A particle in a wavy disc with the harmonics 2, 4 and 5

A hard wall follows (1.5ρ cos t, ρ sin t), with ρ = 1 + 0.15 cos 2t + 0.05 cos 4t + 0.05 cos 5t. Bound the lowest eigenvalue λ of the continuum −∇² inside.

Bounds, including those on the sums u and v, are rounded outwards (lower ones down, upper ones up). Percentages come from the printed bounds.

The area is 1.520625π, so Faber–Krahn gives λ ≥ 3.803. In polar coordinates, these two sums solve −∇²ψ = k²ψ exactly, for k = 2.13 and 2.27:

u = J₀(2.13r) + 0.03 J₁(2.13r) cos θ + 0.86 J₂(2.13r) cos 2θ − 0.26 J₃(2.13r) cos 3θ + 0.94 J₄(2.13r) cos 4θ + 3 J₅(2.13r) cos 5θ
v = J₀(2.27r) − 0.02 J₁(2.27r) cos θ + 0.74 J₂(2.27r) cos 2θ − 0.39 J₃(2.27r) cos 3θ + 0.28 J₄(2.27r) cos 4θ + 1.3 J₅(2.27r) cos 5θ

Along the part of the wall that symmetry doesn't repeat, with each term rounded to four decimals and left out if that gives zero:

t | r, θ | u on the wall | v on the wall
0° | 1.875, 0.0° | −0.3976 − 0.0019 + 0.3145 − 0.1118 + 0.2634 + 0.3941 = 0.4607 | −0.3682 + 0.0032 + 0.2177 − 0.1693 + 0.0890 + 0.2121 = −0.0155
15° | 1.719, 10.1° | −0.3968 + 0.0021 + 0.3510 − 0.0909 + 0.1638 + 0.1819 = 0.2111 | −0.4018 + 0.0006 + 0.2690 − 0.1430 + 0.0567 + 0.0997 = −0.1188
30° | 1.401, 21.1° | −0.2548 + 0.0097 + 0.3100 − 0.0360 + 0.0123 − 0.0332 = 0.0080 | −0.3151 − 0.0050 + 0.2659 − 0.0599 + 0.0044 − 0.0188 = −0.1285
45° | 1.166, 33.7° | −0.0401 + 0.0125 + 0.1468 + 0.0107 − 0.0478 − 0.0556 = 0.0265 | −0.1185 − 0.0076 + 0.1321 + 0.0183 − 0.0176 − 0.0320 = −0.0253
60° | 1.060, 49.1° | 0.0788 + 0.0107 − 0.0499 + 0.0377 − 0.0470 − 0.0153 = 0.0150 | −0.0004 − 0.0068 − 0.0457 + 0.0654 − 0.0174 − 0.0088 = −0.0137
75° | 0.982, 68.1° | 0.1712 + 0.0064 − 0.2315 + 0.0341 + 0.0016 + 0.0245 = 0.0063 | 0.0941 − 0.0041 − 0.2141 + 0.0595 + 0.0006 + 0.0142 = −0.0498
90° | 0.900, 90.0° | 0.2719 − 0.2871 + 0.0274 = 0.0122 | 0.1992 − 0.2681 + 0.0103 = −0.0586
105° | 0.882, 111.9° | 0.2948 − 0.0065 − 0.2016 − 0.0261 + 0.0011 − 0.0148 = 0.0469 | 0.2233 + 0.0043 − 0.1886 − 0.0459 + 0.0004 − 0.0086 = −0.0151
120° | 1.002, 130.9° | 0.1467 − 0.0111 − 0.0469 − 0.0331 − 0.0387 + 0.0118 = 0.0287 | 0.0688 + 0.0071 − 0.0433 − 0.0576 − 0.0144 + 0.0069 = −0.0325
135° | 1.256, 146.3° | −0.1315 − 0.0112 + 0.1545 − 0.0125 − 0.0610 + 0.0774 = 0.0157 | −0.2056 + 0.0065 + 0.1369 − 0.0211 − 0.0223 + 0.0442 = −0.0614
150° | 1.522, 158.9° | −0.3307 − 0.0068 + 0.3073 + 0.0411 + 0.0157 + 0.0468 = 0.0734 | −0.3734 + 0.0029 + 0.2548 + 0.0671 + 0.0056 + 0.0261 = −0.0169
165° | 1.681, 169.9° | −0.3898 − 0.0031 + 0.3613 + 0.0889 + 0.1549 − 0.1670 = 0.0452 | −0.4027 + 0.0001 + 0.2820 + 0.1410 + 0.0539 − 0.0919 = −0.0176
180° | 1.725, 180.0° | −0.3977 − 0.0019 + 0.3722 + 0.1057 + 0.2174 − 0.2907 = 0.0050 | −0.4013 − 0.0007 + 0.2844 + 0.1661 + 0.0752 − 0.1592 = −0.0355

A fine grid with a bound on the second derivative proves u ≥ 0.0048 and v ≤ −0.0075 on the whole wall. As v(0) = 1, a nodal domain of v lies inside, so λ ≤ 2.27² = 5.1529. If u were negative somewhere inside, that nodal domain would have the level 2.13², and so by Faber–Krahn an area of at least 1.274π. For r ≤ 0.5, |Jₘ(x)| ≤ (x/2)ᵐ/m! gives u ≥ J₀(1.065) − 0.149 > 0. The remaining area 1.270625π is too small. So u is positive, and by Barta λ ≥ 2.13² = 4.5369. Linear programs for the coefficients, which must leave a margin for the gaps in the grid, give:

highest order | lower | upper | gap/upper | time
0 | 1.64 | none found | – | 0.2 s
1 | 1.78 | 7.15 | 75% | 0.4 s
2 | 4.12 | 5.43 | 24% | 0.4 s
4 | 4.34 | 5.30 | 18% | 0.7 s
7 | 4.71 | 4.87 | 3.3% | 1.0 s
11 | 4.73 | 4.85 | 2.5% | 1.4 s
17 | 4.759 | 4.816 | 1.2% | 2.0 s

The best lower bound, 4.759, beats Faber–Krahn by 25%.